Three lower bounds compared for a hindered plane rotor

(a) A plane rotor has H = −d²/dθ² + V with V = cos θ + (1/10) cos 2θ, on 2π-periodic functions and in units of its rotational constant. E₀ is its lowest energy. Bound E₀ by a solvable potential, by a factorization and by Temple's inequality.
(b) As in (a), with V = cos θ + (1/2) cos 2θ.

Bounds are rounded outwards (lower ones down, upper ones up), and energy variances are rounded up. Gaps, percentages and ratios of misses come from the rounded numbers as printed.

(a) The ground state has no node, so work among states even in θ. With c = cos θ ∈ [−1, 1], V = c²/5 + c − 1/10.

Without V, level n is n². Since
  V + 9/10 = c²/5 + c + 4/5 = (c + 1)(c/5 + 4/5) ≥ 0
min–max gives E₀ ≥ −9/10.

For real W(θ), integrating ‖ψ′ + Wψ‖² by parts gives H = A†A + U, with A = d/dθ + W and U = V + W′ − W². As A†A ≥ 0, E₀ ≥ inf U, and a number lies under U if the difference can be written with no negative term. With W = (bc + a) sin θ, U = b²c⁴ + 2abc³ + (a² − b² + 2b + 1/5)c² + (−2ab + a + 1)c − a² − b − 1/10, and inf U is largest near a = −0.686 and b = −0.181. For W = (−c/6 − 2/3) sin θ,
  W′ = −c²/3 − 2c/3 + 1/6 and W² = −c⁴/36 − 2c³/9 − 5c²/12 + 2c/9 + 4/9
  U = c⁴/36 + 2c³/9 + 17c²/60 + c/9 − 17/45
  U + 2/5 = c⁴/36 + 2c³/9 + 17c²/60 + c/9 + 1/45 = (c + 1)[(4/45)(c + 1/2)² + c²(c/36 + 19/180)] ≥ 0
so E₀ ≥ −2/5 = −0.4.

Let E₁ be the next level in this sector. Without V, level n is n². Since
  V + 9/10 = c²/5 + c + 4/5 = (c + 1)(c/5 + 4/5) ≥ 0
min–max gives E₁ ≥ 1 − 9/10 = 1/10. If E₁ ≥ ρ, then (H − E₀)(H − ρ) ≥ 0, so a state of mean energy η < ρ and variance σ² gives Temple's bounds η − σ²/(ρ − η) ≤ E₀ ≤ η.

For ψ = 1 − 3c/4, Hψ = −3c³/20 − 11c²/20 + 13c/40 − 1/10. Averaging over the normalized measure, ⟨cⁿ⁺²⟩/⟨cⁿ⟩ = (n + 1)/(n + 2) and odd moments vanish, so ⟨c²⟩ = 1/2, ⟨c⁴⟩ = 3/8 and ⟨c⁶⟩ = 5/16. Then
  ‖ψ‖² = ⟨9c²/16 − 3c/2 + 1⟩ = 9/32 + 1 = 41/32
  (ψ, Hψ) = ⟨9c⁴/80 + 21c³/80 − 127c²/160 + 2c/5 − 1/10⟩ = 27/640 − 127/320 − 1/10 = −291/640
  ‖Hψ‖² = ⟨9c⁶/400 + 33c⁵/200 + 41c⁴/200 − 131c³/400 + 69c²/320 − 13c/200 + 1/100⟩ = 9/1280 + 123/1600 + 69/640 + 1/100 = 1291/6400
so η = (−291/640)/(41/32) = −291/820 and σ² = (1291/6400)/(41/32) − (291/820)² < 0.0316. Thus E₀ ≥ −291/820 − 0.0316/(1/10 + 291/820) > −0.4244.

So −0.4000 ≤ E₀ ≤ −0.3548, a gap of 8.4% of the zero-point energy (0.538). Numerically (uncertified) E₀ ≈ −0.36186. On the same scale the lower bounds −0.9000, −0.4000 and −0.4244 miss it by 100%, 7.1% and 12%, and the upper by 1.3%. Here the factorization comes 0.06254/0.03814 ≈ 1.6 times closer than Temple's inequality.

(b) With c = cos θ ∈ [−1, 1], V = c² + c − 1/2.

Without V, level n is n². Since
  V + 3/4 = c² + c + 1/4 = (c + 1/2)² ≥ 0
min–max gives E₀ ≥ −3/4.

With W = (bc + a) sin θ, U = b²c⁴ + 2abc³ + (a² − b² + 2b + 1)c² + (−2ab + a + 1)c − a² − b − 1/2, and inf U is largest near a = −0.539 and b = −0.415. For W = (−2c/5 − 13/25) sin θ,
  W′ = −4c²/5 − 13c/25 + 2/5 and W² = −4c⁴/25 − 52c³/125 − 69c²/625 + 52c/125 + 169/625
  U = 4c⁴/25 + 52c³/125 + 194c²/625 + 8c/125 − 463/1250
  U + 19/50 = (c + 1)[(289/3750)(c + 6/17)² + c²(4c/25 + 671/3750)] ≥ 0
so E₀ ≥ −19/50 = −0.38.

Without V, level n is n². Since
  V + 3/4 = c² + c + 1/4 = (c + 1/2)² ≥ 0
min–max gives E₁ ≥ 1 − 3/4 = 1/4.

For ψ = 1 − c/2 − c²/8, Hψ = −c⁴/8 − 5c³/8 + c²/16 + 3c/4 − 1/4. Averaging over the normalized measure, ⟨cⁿ⁺²⟩/⟨cⁿ⟩ = (n + 1)/(n + 2) and odd moments vanish, so ⟨c²⟩ = 1/2, ⟨c⁴⟩ = 3/8, ⟨c⁶⟩ = 5/16 and ⟨c⁸⟩ = 35/128. Then
  ‖ψ‖² = ⟨c⁴/64 + c³/8 − c + 1⟩ = 3/512 + 1 = 515/512
  (ψ, Hψ) = ⟨c⁶/64 + 9c⁵/64 + 23c⁴/128 − 3c³/4 − 9c²/32 + 7c/8 − 1/4⟩ = 5/1024 + 69/1024 − 9/64 − 1/4 = −163/512
  ‖Hψ‖² = ⟨c⁸/64 + 5c⁷/32 + 3c⁶/8 − 17c⁵/64 − 223c⁴/256 + 13c³/32 + 17c²/32 − 3c/8 + 1/16⟩ = 35/8192 + 15/128 − 669/2048 + 17/64 + 1/16 = 1007/8192
so η = (−163/512)/(515/512) = −163/515 and σ² = (1007/8192)/(515/512) − (163/515)² < 0.0221. Thus E₀ ≥ −163/515 − 0.0221/(1/4 + 163/515) > −0.356.

So −0.356 ≤ E₀ ≤ −0.316, a gap of 9.4% of the zero-point energy (0.427). Numerically (uncertified) E₀ ≈ −0.3235. On the same scale the lower bounds −0.750, −0.380 and −0.356 miss it by 100%, 13% and 7.6%, and the upper by 1.8%. Here Temple's inequality comes 0.0565/0.0325 ≈ 1.7 times closer than the factorization.